Positive kernels for the spin-½ chain with Ising couplings 1/r², a transverse field and short-range Ising bonds

Each site n ∈ ℤ has a spin Sₙ of length ½ (ħ = 1), and

H = Σₙ Σᵣ J(r) SˣₙSˣₙ₊ᵣ + Σₙ [−0.5 Sᶻₙ + 0.5 SˣₙSˣₙ₊₁],

with J(r) = 1/r² for every r ≥ 1. Bound the ground-state energy per site, e, with no cut-off on the range.

Bounds are rounded outwards (lower ones down, upper ones up), and each term of a lower bound, such as the self-energy, is rounded down. Gaps and percentages come from the printed numbers.

For a block of ℓ adjacent spins with total spin T, let Q(ℓ) = (Tˣ)² ≥ 0. Summed over positions, it holds each pair at distance r < ℓ with weight 2(ℓ − r), and each (Sˣₙ)² with weight ℓ. Since J = 1, 1/4, 1/9, 1/16, 1/25, 1/36, … is convex, the numbers a(ℓ) = [J(ℓ − 1) − 2J(ℓ) + J(ℓ + 1)]/2 are positive: a(4) = 47/3600, a(5) = 37/7200, a(6) ≈ 0.00243, a(7) ≈ 0.00129, …. Per site, the sum of a(ℓ)Q(ℓ) over ℓ ≥ 4 is ½G(0) (Sˣₙ)² + Σᵣ G(r) SˣₙSˣₙ₊ᵣ, where G equals J for r ≥ 3 and continues inwards along a straight line, G(2) = 23/144, G(1) = 5/24 and G(0) = 37/144. G is called a positive kernel because this operator is nonnegative. Odd blocks have half-integer spin and Q ≥ 1/4, so it is even at least (1/4)[a(5) + a(7) + …] ≥ 0.0018.

Taking that operator out of H leaves J − G = 19/24 at r = 1 and 13/144 at r = 2, the short-range terms, and the self-energy −(37/288) (Sˣₙ)² = −37/1152. Apart from that constant, this is the sum of the translates of

K = (31/48) (Sˣ₁Sˣ₂ + Sˣ₂Sˣ₃) + (13/144) Sˣ₁Sˣ₃ − (1/6) (Sᶻ₁ + Sᶻ₂ + Sᶻ₃),

and so at least K's lowest level per site. The sectors of K begin at −0.3782 for even parity of the number of steps down from all spins up and −0.339 for odd. So e ≥ −0.3782 − 0.0322 + 0.0018 = −0.4086.

A matrix-product state of bond dimension 24, with blocks of over 49 spins bounded piecewise by Cauchy–Schwarz, gives e ≤ −0.3807. It has ⟨Q(4)⟩ = 0.17, ⟨Q(5)⟩ = 0.40, ⟨Q(6)⟩ = 0.24, ⟨Q(7)⟩ = 0.48 and ⟨Q(12)⟩ = 0.47. Its Σ a(ℓ)[⟨Q(ℓ)⟩ − min Q(ℓ)] over 4 ≤ ℓ ≤ 49 is 0.0048, which is 17% of the gap from −0.3807 down to −0.4086.

Using only blocks with ℓ ≥ 6 gives G(0), …, G(4) ≈ 0.1011, 0.0889, 0.0767, 0.0644, 0.0522, so J − G ≈ 0.9111, 0.1733, 0.0467, 0.0103. Sharing each remaining term unevenly among its copies on five spins gives

K = 0.28 Sˣ₁Sˣ₂ + 0.42555 Sˣ₂Sˣ₃ + 0.42555 Sˣ₃Sˣ₄ + 0.28 Sˣ₄Sˣ₅ + 0.12 Sˣ₁Sˣ₃ − 0.0667 Sˣ₂Sˣ₄ + 0.12 Sˣ₃Sˣ₅ + 0.02335 Sˣ₁Sˣ₄ + 0.02335 Sˣ₂Sˣ₅ + 0.0103 Sˣ₁Sˣ₅ − 0.02 Sᶻ₁ − 0.18 Sᶻ₂ − 0.1 Sᶻ₃ − 0.18 Sᶻ₄ − 0.02 Sᶻ₅.

The sectors of K begin at −0.3747 for even parity and −0.371 for odd. So e ≥ −0.3747 − 0.0127 (self-energy) + 0.0005 (odd blocks) − 0.0001 (rounding of the couplings) = −0.387.

Below, couplings that fit in a cluster are bounded by minimizing over density matrices with equal left and right marginals. The longer ones are each set to their least value, −0.25 J(r), or absorbed in a kernel that equals J at those distances. It is the straight line, or an optimized one that may hold any squares of weighted sums of 25 adjacent spins and reweight the odd blocks. A gap is the distance to −0.3807 as a fraction of |e| ≈ 0.3807.

spins | ΣJ beyond the cluster | bond by bond | gap | straight line | gap | optimized | gap | its time
3 | 0.39 | −0.478 | 26% | −0.400 | 5.1% | −0.398 | 4.5% | 0.1 s
4 | 0.28 | −0.467 | 23% | −0.3907 | 2.6% | −0.3901 | 2.5% | 0.1 s
5 | 0.22 | −0.435 | 14% | −0.3867 | 1.6% | −0.3859 | 1.4% | 0.1 s
6 | 0.18 | −0.432 | 13% | −0.3846 | 1.0% | −0.3842 | 0.92% | 0.2 s
7 | 0.15 | −0.419 | 10% | −0.3834 | 0.71% | −0.3830 | 0.60% | 0.8 s

Altogether −0.3830 ≤ e ≤ −0.3807. The lower bound comes from the table's optimized entry for seven spins, by a separate certificate that is not printed. On seven spins the optimized kernel leaves a gap of 0.0023, 17 times smaller than the 0.0383 from bounding far bonds one by one. The kernels there, and the uncertified means of SˣₙSˣₙ₊ᵣ, are:

r | J | straight-line G | optimized G | mean with the optimized G | in the trial state
0 | – | 0.054 | 0.034 | – | –
1 | 1.0 | 0.049 | 0.026 | −0.199 | −0.205
2 | 0.25 | 0.044 | 0.021 | 0.188 | 0.197
3 | 0.11 | 0.040 | 0.019 | −0.186 | −0.195
4 | 0.063 | 0.035 | 0.017 | 0.186 | 0.194
5 | 0.040 | 0.030 | 0.017 | −0.188 | −0.194
6 | 0.028 | 0.025 | 0.018 | 0.199 | 0.193